Comparing nine minima of two electrons on four charges 2/3

Two electrons move in the continuum around fixed charges 2/3, 2/3, 2/3 and 2/3. In atomic units Ĥ has their kinetic energy and all Coulomb energies, including C/R among the centres. E(R) is the lowest level of the symmetry named:
(a) X(2), X(3) and X(4) form an equilateral triangle, at a distance R from X(1) at its centre: ¹A₂″ of D3h
(b) X(2), X(3) and X(4) form an equilateral triangle, at a distance R from X(1) at its centre: ³A₁′ of D3h
(c) X(2), X(3) and X(4) form an equilateral triangle, at a distance R from X(1) at its centre: ³E′ of D3h
(d) X(2), X(3) and X(4) form an equilateral triangle, at a distance R from X(1) at its centre: ³A₂″ of D3h
(e) X(1), X(2), X(3) and X(4) go round a square of side R: ¹Eu of D4h
(f) X(1), X(2), X(3) and X(4) go round a square of side R: ¹A₂u of D4h
(g) X(1), X(2), X(3) and X(4) go round a square of side R: ³A₁g of D4h
(h) X(1), X(2), X(3) and X(4) go round a square of side R: ³Eu of D4h
(i) X(1), X(2), X(3) and X(4) go round a square of side R: ³A₂u of D4h
How do their minima over R compare?

Bounds are rounded outwards (lower ones down, upper ones up). Differences between minima and their percentages come from the printed bounds.

At sizes chosen from an uncertified scan of each curve, correlated Gaussians give upper bounds. Lower bounds come from Bazley's projection of the repulsion, or from Temple's inequality weighted by the inverse kinetic energy, with Bazley's bound on the next level of the same symmetry. Near each minimum:

curve | C | enclosures of E at sizes R
(a) | 3·(4/9)/1 + 3·(4/9)/1.732 ≈ 2.103 | [−0.4041532, −0.4040715] at 2.96, [−0.4043152, −0.4042255] at 3.05, [−0.4041412, −0.4040578] at 3.15
(b) | 3·(4/9)/1 + 3·(4/9)/1.732 ≈ 2.103 | [−0.49508045, −0.49507653] at 5.645, [−0.49508679, −0.49508366] at 5.7, [−0.49508074, −0.49507724] at 5.74
(c) | 3·(4/9)/1 + 3·(4/9)/1.732 ≈ 2.103 | [−0.59715331, −0.59714891] at 2.823, [−0.59716403, −0.59715901] at 2.85, [−0.59715375, −0.59714874] at 2.863
(d) | 3·(4/9)/1 + 3·(4/9)/1.732 ≈ 2.103 | [−0.4338527, −0.4338104] at 2.81, [−0.4338923, −0.4338631] at 2.85, [−0.4338508, −0.4338091] at 2.905
(e) | 4·(4/9)/1 + 2·(4/9)/1.414 ≈ 2.406 | [−0.49701754, −0.49701078] at 3.775, [−0.49703292, −0.49702554] at 3.82, [−0.49702252, −0.49701289] at 3.86
(f) | 4·(4/9)/1 + 2·(4/9)/1.414 ≈ 2.406 | [−0.3934918, −0.3934485] at 3.28, [−0.3935382, −0.3935056] at 3.35, [−0.3934804, −0.3934490] at 3.405
(g) | 4·(4/9)/1 + 2·(4/9)/1.414 ≈ 2.406 | [−0.3781666, −0.3781003] at 3.23, [−0.3783089, −0.3782305] at 3.32, [−0.3781881, −0.3780924] at 3.43
(h) | 4·(4/9)/1 + 2·(4/9)/1.414 ≈ 2.406 | [−0.60640318, −0.60640105] at 3.144, [−0.60640770, −0.60640534] at 3.15, [−0.60640184, −0.60639996] at 3.18
(i) | 4·(4/9)/1 + 2·(4/9)/1.414 ≈ 2.406 | [−0.4264030, −0.4263887] at 3.07, [−0.4264262, −0.4264132] at 3.1, [−0.4264071, −0.4263928] at 3.135

Scaling lengths by R turns R²Ĥ into a kinetic energy plus R times a fixed potential, so R²E is concave and lies above its chords. The chords through those sizes bound the minimum, and chords through further ones, which are not listed, show that E is higher in the rest of the range given. Where that range is open at one end or both, bounds without the electrons' repulsion cover what remains. A minimum over less than all R may be only local.

curve | sizes solved | range | R at the minimum | minimum | above (h)
(a) | 11 | R ≤ 17 | 2.96 to 3.15 | [−0.404351, −0.4042255] | [0.20205434, 0.2021931] (±0.034%)
(b) | 16 | R ≤ 14.5 | 5.645 to 5.74 | [−0.4950955, −0.49508366] | [0.11130984, 0.11133494] (±0.011%)
(c) | 12 | R ≤ 12 | 2.823 to 2.863 | [−0.5971728, −0.59715901] | [0.00923254, 0.00925959] (±0.15%)
(d) | 10 | R ≤ 12 | 2.81 to 2.905 | [−0.433914, −0.4338631] | [0.17249134, 0.1725555] (±0.019%)
(e) | 16 | R ≤ 21 | 3.775 to 3.86 | [−0.4970436, −0.49702554] | [0.10936174, 0.10939306] (±0.014%)
(f) | 10 | R ≤ 13 | 3.28 to 3.405 | [−0.393563, −0.3935056] | [0.21284234, 0.2129130] (±0.017%)
(g) | 11 | R ≤ 20 | 3.23 to 3.43 | [−0.378358, −0.3782305] | [0.22804734, 0.2281881] (±0.031%)
(h) | 13 | all R | 3.144 to 3.18 | [−0.6064186, −0.60640534] | —
(i) | 11 | R ≤ 23 | 3.07 to 3.135 | [−0.426432, −0.4264132] | [0.17997334, 0.1800054] (±0.0089%)

The minima are ordered (h) < (c) < (e) < (b) < (d) < (i) < (a) < (f) < (g). At R = 3.15, (h) is at least 0.00923254 below each of the others anywhere in its range. Nothing is proved about other shapes.